# Anderson's bound from overlapping clusters, with boundary terms: 6 electrons in 5 orbitals of oxirane with its C2–H7 bond stretched to 1.50 Å

Oxirane (C₂H₄O, SMILES C1CO1, with its heavy atoms numbered from the left), with its C2–H7 bond stretched from 1.08 to 1.50 Å. Bond lengths in Å: C2–O 1.39. We keep 6 electrons in 5 atom-centred combinations of RHF/6-31G* orbitals, and freeze the other 18. They are 1 = sp(C2→O), 2 = sp(O→C2), 3 = sp(C2→H7), 4 = s(H7), 5 = p(O). Only the Coulomb integrals (pp|qq) and the larger exchange integrals (pq|pq) are kept, and the mean field of the others is included in h. Off-diagonal elements of h that are smaller than 30 millihartree are dropped.

H = Σ h_pq E_pq + ½ Σ (pq|rs) (E_pq E_rs − δ_qr E_ps), where E_pq = a†_p↑ a_q↑ + a†_p↓ a_q↓. It is defined by these rounded integrals, in units of 10 millihartree, with h_pq = h_qp and (pq|rs) = (qp|rs) = (rs|pq). Any others are zero.
h11 = −266, h22 = −343, h33 = −245, h44 = −180, h55 = −304, h12 = −45, h13 = −6, h23 = −3, h34 = −22, h35 = 9
(11|11) = 77, (11|22) = 52, (11|33) = 61, (11|44) = 31, (11|55) = 42, (22|22) = 100, (22|33) = 37, (22|44) = 23, (22|55) = 76, (33|33) = 74, (33|44) = 40, (33|55) = 32, (44|44) = 72, (44|55) = 21, (55|55) = 77
(13|13) = 6, (25|25) = 6

Proved bounds are rounded outwards, and the gaps between them come from the printed numbers. Means, estimates and other approximate numbers below are rounded one at a time, so a list of them can miss its exact total in the last digit, and one that shows as zero may just be small. The bounds and gains that are used to compare choices come from unrounded coefficients, so a proof with rounded ones can differ from them. Choices that are combined are tuned again together, so their gains do not simply add.

The aim is to bound the lowest energy E of 6 electrons from below. If H is a sum of terms H_c on small clusters, and each has the lowest level e_c, then every H_c − e_c is a sum of squares, and E ≥ Σ e_c. Let z1 = E_11 − 1 be the excess of electrons in orbital 1, S1 its spin, T12 = E_12 + E_21 a hop and P12 = (E_12² + E_21²)/2 a pair hop, and so on.

## A trial state

For an upper bound use a Gutzwiller state ψ. Start from the determinant with these molecular orbitals, given as unnormalized combinations of orbitals 1 to 5:
two electrons in each of (15, 25, 1, −1, 0), (2, 0, 37, 50, −1) and (0, 0, −3, 4, 50)
Expand it in occupations of the original orbitals, and multiply each term by g_p for every doubly occupied p, with g = (1, 0.7, 0.95, 0.5, 0.7).
Summing exactly over its determinants gives ⟨z⟩ ≈ (−0.27, 0.27, 0.03, 0.00, 0.97) and E ≤ −1097.76.

## Making H short-ranged

Choose a few clusters so that every hop and exchange integral lies in one, preferring those whose couplings are strong and share an orbital: A = {1, 2, 3}, B = {1, 2, 5}, C = {1, 3, 4} and D = {3, 4, 5}. We allow at most four clusters of three orbitals, and stop sooner if an extra one would add little in that respect.
In terms of the z, H has the constant −929, the linear terms −44.5 z1 − 108 z2 − 41 z3 − 29 z4 − 97.5 z5, and the repulsion ½ Σ J_pq z_p z_q, with J_pq = (pp|qq) − ½ (pq|pq) for p ≠ q and J_pp = (pp|pp). An exchange integral also contributes (pq|pq)(P_pq − 2 S_p·S_q). The repulsion reaches beyond the clusters, so split it into a part that fits inside them and a long-ranged part W(z) that is a sum of squares when the charges add up to zero. The more is kept inside, the less is lost with W. Tuned numerically for clusters that share each term equally, and rounded, the part inside is
8.5 z1² + 8.4 z2² + 7.9 z3² + 26.5 z4² + 3.8 z5² − 18.3 z1 z2 + 20.6 z1 z3 + 13.1 z1 z4 − 8.9 z1 z5 − 5.2 z2 z3 + 9.9 z2 z5 + 1.5 z3 z4 − 19.8 z3 z5 − 12.3 z4 z5
Exact elimination shows that the rest, W, is nonnegative for charges that add up to zero. So W(z − m) ≥ 0 for m = (−0.3, 0.3, 0, 0, 1), which is near ⟨z⟩ and has the same sum as z. Dropping that square leaves W(z) − W(z − m), which has at most a constant and terms that are linear in z. Since Σ z = 1, we can also take a tuned chemical potential μ = −0.3 from every linear term and put it in the constant, which matters because the number of electrons in a cluster is not fixed. Then
H ≥ −967.777 + 9.79 z1 − 40.73 z2 + 12.54 z3 + 6.13 z4 − 24.14 z5 + 8.5 z1² + 8.4 z2² + 7.9 z3² + 26.5 z4² + 3.8 z5² − 18.3 z1 z2 + 20.6 z1 z3 + 13.1 z1 z4 − 8.9 z1 z5 − 5.2 z2 z3 + 9.9 z2 z5 + 1.5 z3 z4 − 19.8 z3 z5 − 12.3 z4 z5 − 45 T12 − 6 T13 − 12 S1·S3 + 6 P13 − 3 T23 − 12 S2·S5 + 6 P25 − 22 T34 + 9 T35

## Equal shares

Divide each term about equally among the clusters that contain it:
HA = 3.3 z1 − 20.4 z2 + 4.2 z3 + 2.8 z1² + 4.2 z2² + 2.6 z3² − 9.2 z1 z2 − 22.5 T12 + 10.3 z1 z3 − 3 T13 − 6 S1·S3 + 3 P13 − 5.2 z2 z3 − 3 T23
HB = 3.3 z1 − 20.33 z2 − 12.1 z5 + 2.8 z1² + 4.2 z2² + 1.9 z5² − 9.1 z1 z2 − 22.5 T12 − 8.9 z1 z5 + 9.9 z2 z5 − 12 S2·S5 + 6 P25
HC = 3.19 z1 + 4.2 z3 + 3.1 z4 + 2.9 z1² + 2.6 z3² + 13.3 z4² + 10.3 z1 z3 − 3 T13 − 6 S1·S3 + 3 P13 + 13.1 z1 z4 + 0.8 z3 z4 − 11 T34
HD = 4.14 z3 + 3.03 z4 − 12.04 z5 + 2.7 z3² + 13.2 z4² + 1.9 z5² + 0.7 z3 z4 − 11 T34 − 19.8 z3 z5 + 9 T35 − 12.3 z4 z5

| cluster | lowest level, rounded down, with its three best numbers of electrons |
| --- | --- |
| A | −40.96 with 2 (singlet); −42.53 with 3 (doublet); −42.56 with 4 (singlet) |
| B | −37.29 with 2 (singlet); −42.17 with 3 (doublet); −48.2 with 4 (singlet) |
| C | −17.04 with 2 (singlet); −17.14 with 3 (doublet); −10.47 with 4 (singlet) |
| D | −19.88 with 3 (doublet); −28.85 with 4 (singlet); −28.84 with 5 (doublet) |

So E ≥ −967.777 − 42.56 − 48.2 − 17.14 − 28.85 = −1104.527.

## Where the clusters disagree

The bound can be low because we dropped a square, or because the separate ground states of the clusters fail to fit together into one state of all the electrons. To fit, they must at least agree about the orbitals that they share. We compare seven types of operator on those orbitals: charges, squared charges, products of charges, hops, spin couplings, pair hops and hops times charges, by which we mean (z_p + z_q) T_pq. Here are the means in those ground states, for up to three operators of each type, on which they differ most.

| operator | in each cluster | in ψ |
| --- | --- | --- |
| z1 | −0.52 in A, −0.06 in B, 0.08 in C | −0.27 |
| z2 | 0.56 in A, 0.07 in B | 0.27 |
| z3 | 0.95 in A, −0.07 in C, 0.13 in D | 0.03 |
| z1² | 0.63 in A, 0.42 in B, 0.19 in C | 0.46 |
| z2² | 0.63 in A, 0.42 in B | 0.46 |
| z3² | 0.99 in A, 0.39 in C, 0.37 in D | 0.33 |
| z1 z2 | −0.59 in A, −0.41 in B | −0.46 |
| T12 | 1.61 in A, 1.96 in B | 1.89 |
| S1·S2 | −0.27 in A, −0.44 in B | −0.40 |
| P12 | 0.27 in A, 0.41 in B | 0.37 |
| z1 z3 | −0.56 in A, −0.12 in C | −0.01 |
| T13 | 0.22 in A, 0.74 in C | 0.15 |
| P13 | −0.20 in A, 0.10 in C | 0.00 |
| (z1 + z3) T13 | 0.08 in A, 0.04 in C | −0.02 |
| z3 z4 | −0.28 in C, −0.31 in D | −0.31 |
| T34 | 1.72 in C, 1.80 in D | 1.84 |
| S3·S4 | −0.40 in C, −0.45 in D | −0.49 |
| P34 | 0.28 in C, 0.31 in D | 0.31 |
| (z3 + z4) T34 | −0.08 in C, 0.08 in D | 0.03 |

Adding x times an operator to one cluster and taking it from another leaves the sum unchanged. To first order it raises the bound by x times the difference of the means, so it should be added where its mean is larger. But that holds only until another level of a cluster becomes its lowest, which can be almost at once, as tuning μ tends to leave two levels nearly tied. So the means are only a guide. Even operators that aren't in H can be moved.

Here is the bound when some types of operator may be moved in the best way, with μ and the split of the repulsion tuned again each time (computed, not proved). With exactly equal shares it is about −1104.36, and all the types together would give about −1098.60. To find which of them matter, add them one at a time, best first. Stop at four, or once all the rest would gain less than 1 millihartree or 8% of the remaining gap to the upper bound. Besides rounding, two things can make a proof fall short of these bounds: its tuning favours small coefficients, and leaves W a safety margin.

Alone: charges, −1099.48; squared charges, −1102.08; products of charges, −1103.90; hops, −1102.75; spin couplings, −1103.70; pair hops, −1104.03; hops times charges, −1103.90. Take the charges.

Adding next: squared charges, −1099.32; products of charges, −1099.47; hops, −1099.34; spin couplings, −1099.47; pair hops, −1099.46; hops times charges, −1099.44. Take the squared charges.

Adding next: products of charges, −1099.15; hops, −1099.05; spin couplings, −1099.12; pair hops, −1099.19; hops times charges, −1099.30. Take the hops.

Adding next: products of charges, −1098.89; spin couplings, −1098.81; pair hops, −1099.02; hops times charges, −1099.02. Take the spin couplings.

## A second bound

Tuned again for that choice, and rounded, the part inside is
12.5 z1² + 35 z2² + 5 z3² + 28 z4² + 13.6 z5² + 11 z1 z2 − 3 z1 z4 − 8.9 z1 z5 − 10 z2 z3 + 33.1 z2 z5 − 24.9 z3 z5 − 11.9 z4 z5
Exact elimination shows that the new W is also nonnegative for charges that add up to zero. With the same m, and μ = 6,
H ≥ −944.6 − 2.9 z1 − 77.4 z2 + 6.6 z3 − 5.4 z4 − 57 z5 + 12.5 z1² + 35 z2² + 5 z3² + 28 z4² + 13.6 z5² + 11 z1 z2 − 3 z1 z4 − 8.9 z1 z5 − 10 z2 z3 + 33.1 z2 z5 − 24.9 z3 z5 − 11.9 z4 z5 − 45 T12 − 6 T13 − 12 S1·S3 + 6 P13 − 3 T23 − 12 S2·S5 + 6 P25 − 22 T34 + 9 T35

Letting the charges, squared charges, hops and spin couplings move, and rounding, gives
HA = −11.6 z1 − 31.1 z2 + 2.2 z3 + 4.2 z1² − z2² + 0.7 z3² + 5.5 z1 z2 − 26.5 T12 + 31.8 S1·S2 − 5.3 T13 − 9.6 S1·S3 + 3 P13 − 10 z2 z3 − 3 T23
HB = 8.6 z1 − 46.3 z2 − 29.3 z5 + 8.2 z1² + 36 z2² + 6.8 z5² + 5.5 z1 z2 − 18.5 T12 − 31.8 S1·S2 − 8.9 z1 z5 + 33.1 z2 z5 − 12 S2·S5 + 6 P25
HC = 0.1 z1 − 12.3 z3 − 11.9 z4 + 0.1 z1² + 4.5 z3² + 14 z4² − 0.7 T13 − 2.4 S1·S3 + 3 P13 − 3 z1 z4 − 12.6 T34
HD = 16.7 z3 + 6.5 z4 − 27.7 z5 − 0.2 z3² + 14 z4² + 6.8 z5² − 9.4 T34 − 24.9 z3 z5 + 9 T35 − 11.9 z4 z5

| cluster | lowest level, rounded down, with its three best numbers of electrons |
| --- | --- |
| A | −70.18 with 2 (singlet); −70.19 with 3 (doublet); −70.19 with 4 (singlet) |
| B | −30.48 with 2 (singlet); −30.5 with 3 (doublet); −30.51 with 4 (singlet) |
| C | −17.75 with 2 (singlet); −17.74 with 3 (doublet); −17.81 with 4 (singlet) |
| D | −25.69 with 3 (doublet); −35.86 with 4 (singlet); −33.67 with 5 (doublet) |

So E ≥ −944.6 − 70.19 − 30.51 − 17.81 − 35.86 = −1098.97.

The lower bound is at most 1.21 below the upper bound. Evaluating each nonnegative part in ψ shows where that slack lies.

| part | slack |
| --- | --- |
| the dropped square W(z − m) | 0.00 |
| cluster A, above its lowest level | 0.39 |
| cluster B, above its lowest level | 0.48 |
| cluster C, above its lowest level | 0.23 |
| cluster D, above its lowest level | 0.11 |

## Result

So −1098.97 ≤ E ≤ −1097.76 is proved for this Hamiltonian. The window is 1.21 wide (about 12 millihartree). Diagonalizing in floating point gives E ≈ −1098.19, which isn't part of the proof.

# The same method for 6 electrons in 5 orbitals of oxirane with its C2–H7 bond stretched to 2.20 Å

Oxirane (C₂H₄O, SMILES C1CO1, with its heavy atoms numbered from the left), with its C2–H7 bond stretched from 1.08 to 2.20 Å. Bond lengths in Å: C2–O 1.39. We keep 6 electrons in 5 atom-centred combinations of RHF/6-31G* orbitals, and freeze the other 18. They are 1 = sp(C2→O), 2 = sp(O→C2), 3 = sp(C2→H7), 4 = s(H7), 5 = p(O). Only the Coulomb integrals (pp|qq) and the larger exchange integrals (pq|pq) are kept, and the mean field of the others is included in h. Off-diagonal elements of h that are smaller than 30 millihartree are dropped.

H = Σ h_pq E_pq + ½ Σ (pq|rs) (E_pq E_rs − δ_qr E_ps), where E_pq = a†_p↑ a_q↑ + a†_p↓ a_q↓. It is defined by these rounded integrals, in units of 10 millihartree, with h_pq = h_qp and (pq|rs) = (qp|rs) = (rs|pq). Any others are zero.
h11 = −256, h22 = −339, h33 = −226, h44 = −154, h55 = −300, h12 = −45, h13 = −5, h34 = −10, h35 = 9
(11|11) = 77, (11|22) = 52, (11|33) = 58, (11|44) = 24, (11|55) = 42, (22|22) = 100, (22|33) = 37, (22|44) = 19, (22|55) = 76, (33|33) = 64, (33|44) = 29, (33|55) = 32, (44|44) = 62, (44|55) = 18, (55|55) = 77
(13|13) = 5, (25|25) = 7

The aim is to bound the lowest energy E of 6 electrons from below.

## A trial state

For an upper bound use a Gutzwiller state ψ. Start from the determinant with these molecular orbitals, given as unnormalized combinations of orbitals 1 to 5:
two electrons in each of (30, 50, 1, −2, 0), (1, 0, 11, 25, −1) and (0, 0, −5, 6, 50)
Expand it in occupations of the original orbitals, and multiply each term by g_p for every doubly occupied p, with g = (1, 0.7, 0.95, 0.25, 0.7).
Summing exactly over its determinants gives ⟨z⟩ ≈ (−0.27, 0.27, −0.03, 0.07, 0.96) and E ≤ −1041.82.

## Making H short-ranged

Choose a few clusters so that every hop and exchange integral lies in one, preferring those whose couplings are strong and share an orbital: A = {1, 2, 3}, B = {1, 2, 5}, C = {1, 3, 4} and D = {3, 4, 5}. We allow at most four clusters of three orbitals, and stop sooner if an extra one would add little in that respect.
In terms of the z, H has the constant −894, the linear terms −44 z1 − 108.5 z2 − 40.5 z3 − 33 z4 − 97 z5, and the repulsion ½ Σ J_pq z_p z_q, with J_pq = (pp|qq) − ½ (pq|pq) for p ≠ q and J_pp = (pp|pp). An exchange integral also contributes (pq|pq)(P_pq − 2 S_p·S_q). The repulsion reaches beyond the clusters, so split it into a part that fits inside them and a long-ranged part W(z) that is a sum of squares when the charges add up to zero. Tuned numerically for clusters that share each term equally, and rounded, the part inside is
9.5 z1² + 11.4 z2² + 16.1 z3² + 36.8 z4² + 5.7 z5² − 15.5 z1 z2 + 20 z1 z3 + 15.2 z1 z4 − 6.5 z1 z5 − 8.5 z2 z3 + 13.9 z2 z5 + 19.5 z3 z4 − 16.3 z3 z5 − 8.9 z4 z5
Exact elimination shows that the rest, W, is nonnegative for charges that add up to zero. So W(z − m) ≥ 0 for m = (−0.3, 0.3, 0, 0.1, 0.9), which is near ⟨z⟩ and has the same sum as z. Dropping that square leaves W(z) − W(z − m), which has at most a constant and terms that are linear in z. Since Σ z = 1, we can also take a tuned chemical potential μ = −5.6 from every linear term and put it in the constant, which matters because the number of electrons in a cluster is not fixed. Then
H ≥ −931.573 + 8.98 z1 − 45.35 z2 + 12.52 z3 − 1.29 z4 − 26.64 z5 + 9.5 z1² + 11.4 z2² + 16.1 z3² + 36.8 z4² + 5.7 z5² − 15.5 z1 z2 + 20 z1 z3 + 15.2 z1 z4 − 6.5 z1 z5 − 8.5 z2 z3 + 13.9 z2 z5 + 19.5 z3 z4 − 16.3 z3 z5 − 8.9 z4 z5 − 45 T12 − 5 T13 − 10 S1·S3 + 5 P13 − 14 S2·S5 + 7 P25 − 10 T34 + 9 T35

## Equal shares

Divide each term about equally among the clusters that contain it:
HA = 3 z1 − 22.7 z2 + 4.2 z3 + 3.2 z1² + 5.7 z2² + 5.4 z3² − 7.8 z1 z2 − 22.5 T12 + 10 z1 z3 − 2.5 T13 − 5 S1·S3 + 2.5 P13 − 8.5 z2 z3
HB = 3 z1 − 22.65 z2 − 13.3 z5 + 3.2 z1² + 5.7 z2² + 2.9 z5² − 7.7 z1 z2 − 22.5 T12 − 6.5 z1 z5 + 13.9 z2 z5 − 14 S2·S5 + 7 P25
HC = 2.98 z1 + 4.2 z3 − 0.6 z4 + 3.1 z1² + 5.4 z3² + 18.4 z4² + 10 z1 z3 − 2.5 T13 − 5 S1·S3 + 2.5 P13 + 15.2 z1 z4 + 9.8 z3 z4 − 5 T34
HD = 4.12 z3 − 0.69 z4 − 13.34 z5 + 5.3 z3² + 18.4 z4² + 2.8 z5² + 9.7 z3 z4 − 5 T34 − 16.3 z3 z5 + 9 T35 − 8.9 z4 z5

| cluster | lowest level, rounded down, with its three best numbers of electrons |
| --- | --- |
| A | −36.84 with 2 (singlet); −42.69 with 3 (doublet); −42.56 with 4 (singlet) |
| B | −37.16 with 2 (singlet); −42.73 with 3 (doublet); −48.29 with 4 (singlet) |
| C | −6.98 with 2 (singlet); −6.87 with 3 (doublet); 0.05 with 4 (singlet) |
| D | −13.15 with 3 (doublet); −18.91 with 4 (singlet); −19.01 with 5 (doublet) |

So E ≥ −931.573 − 42.69 − 48.29 − 6.98 − 19.01 = −1048.543.

## Where the clusters disagree

The bound can be low because we dropped a square, or because the separate ground states of the clusters fail to fit together into one state of all the electrons. Here are the means in those ground states, for up to three operators of each type, on which they differ most.

| operator | in each cluster | in ψ |
| --- | --- | --- |
| z1 | −0.36 in A, −0.06 in B, −0.91 in C | −0.27 |
| z2 | 0.38 in A, 0.08 in B | 0.27 |
| z3 | −0.02 in A, −0.30 in C, 0.91 in D | −0.03 |
| z1² | 0.51 in A, 0.42 in B, 0.91 in C | 0.46 |
| z3² | 0.02 in A, 0.37 in C, 0.91 in D | 0.23 |
| z4² | 0.29 in C, 0.09 in D | 0.20 |
| z1 z2 | −0.50 in A, −0.41 in B | −0.46 |
| T12 | 1.82 in A, 1.95 in B | 1.89 |
| S1·S2 | −0.36 in A, −0.44 in B | −0.40 |
| P12 | 0.34 in A, 0.41 in B | 0.37 |
| z1 z3 | −0.01 in A, 0.22 in C | 0.01 |
| T13 | 0.24 in A, 0.48 in C | 0.16 |
| (z1 + z3) T13 | −0.12 in A, −0.45 in C | −0.04 |
| z3 z4 | −0.29 in C, 0.00 in D | −0.19 |
| T34 | 1.59 in C, 0.57 in D | 1.54 |
| S3·S4 | −0.47 in C, 0.00 in D | −0.57 |
| P34 | 0.19 in C, 0.00 in D | 0.18 |
| (z3 + z4) T34 | −0.04 in C, 0.57 in D | 0.04 |

Here is the bound when some types of operator may be moved in the best way, with μ and the split of the repulsion tuned again each time (computed, not proved). With exactly equal shares it is about −1048.27, and all the types together would give about −1042.76.

Alone: charges, −1043.82; squared charges, −1046.22; products of charges, −1047.82; hops, −1047.05; spin couplings, −1047.65; pair hops, −1048.02; hops times charges, −1047.86. Take the charges.

Adding next: squared charges, −1043.55; products of charges, −1043.80; hops, −1043.56; spin couplings, −1043.79; pair hops, −1043.81; hops times charges, −1043.73. Take the squared charges.

Adding next: products of charges, −1043.54; hops, −1043.32; spin couplings, −1043.46; pair hops, −1043.51; hops times charges, −1043.53. Take the hops.

Adding next: products of charges, −1043.20; spin couplings, −1042.95; pair hops, −1043.26; hops times charges, −1043.26. Take the spin couplings.

## A second bound

Tuned again for that choice, and rounded, the part inside is
10.7 z1² + 28.6 z2² + 4.2 z3² + 33.3 z4² + 12.9 z5² + 2.9 z1 z2 − 1.4 z1 z4 − 11.3 z1 z5 − 12.1 z2 z3 + 25.6 z2 z5 + 3.6 z3 z4 − 21.3 z3 z5 − 5.2 z4 z5
Exact elimination shows that the new W is also nonnegative for charges that add up to zero. With the same m, and μ = −6.2,
H ≥ −921.09 + 10.76 z1 − 60.08 z2 + 14.29 z3 − 8.3 z4 − 44.32 z5 + 10.7 z1² + 28.6 z2² + 4.2 z3² + 33.3 z4² + 12.9 z5² + 2.9 z1 z2 − 1.4 z1 z4 − 11.3 z1 z5 − 12.1 z2 z3 + 25.6 z2 z5 + 3.6 z3 z4 − 21.3 z3 z5 − 5.2 z4 z5 − 45 T12 − 5 T13 − 10 S1·S3 + 5 P13 − 14 S2·S5 + 7 P25 − 10 T34 + 9 T35

Letting the charges, squared charges, hops and spin couplings move, and rounding, gives
HA = 3.6 z1 − 14.2 z2 + 3.3 z3 − 5.8 z1² − 2.4 z2² + 1.1 z3² + 1.4 z1 z2 − 22.5 T12 + 36.9 S1·S2 − 5 T13 − 9.5 S1·S3 + 2.5 P13 − 12.1 z2 z3
HB = 7.1 z1 − 45.88 z2 − 23.9 z5 + 16.5 z1² + 31 z2² + 6.5 z5² + 1.5 z1 z2 − 22.5 T12 − 36.9 S1·S2 − 11.3 z1 z5 + 25.6 z2 z5 − 14 S2·S5 + 7 P25
HC = 0.06 z1 − 6.3 z3 − 9.4 z4 + 4.4 z3² + 13.8 z4² − 0.5 S1·S3 + 2.5 P13 − 1.4 z1 z4 + 1.8 z3 z4 − 5 T34
HD = 17.29 z3 + 1.1 z4 − 20.42 z5 − 1.3 z3² + 19.5 z4² + 6.4 z5² + 1.8 z3 z4 − 5 T34 − 21.3 z3 z5 + 9 T35 − 5.2 z4 z5

| cluster | lowest level, rounded down, with its three best numbers of electrons |
| --- | --- |
| A | −67.48 with 2 (singlet); −67.48 with 3 (doublet); −67.49 with 4 (singlet) |
| B | −28.57 with 3 (doublet); −28.46 with 4 (singlet); −28.41 with 5 (doublet) |
| C | −4.83 with 2 (singlet); −4.94 with 4 (singlet); −4.96 with 5 (doublet) |
| D | −21.17 with 2 (singlet); −21.2 with 3 (doublet); −21.22 with 4 (singlet) |

So E ≥ −921.09 − 67.49 − 28.57 − 4.96 − 21.22 = −1043.33.

The lower bound is at most 1.51 below the upper bound.

| part | slack |
| --- | --- |
| the dropped square W(z − m) | 0.06 |
| cluster A, above its lowest level | 0.41 |
| cluster B, above its lowest level | 0.63 |
| cluster C, above its lowest level | 0.25 |
| cluster D, above its lowest level | 0.16 |

## Result

So −1043.33 ≤ E ≤ −1041.82 is proved for this Hamiltonian. The window is 1.51 wide (about 15 millihartree). Diagonalizing in floating point gives E ≈ −1042.36, which isn't part of the proof.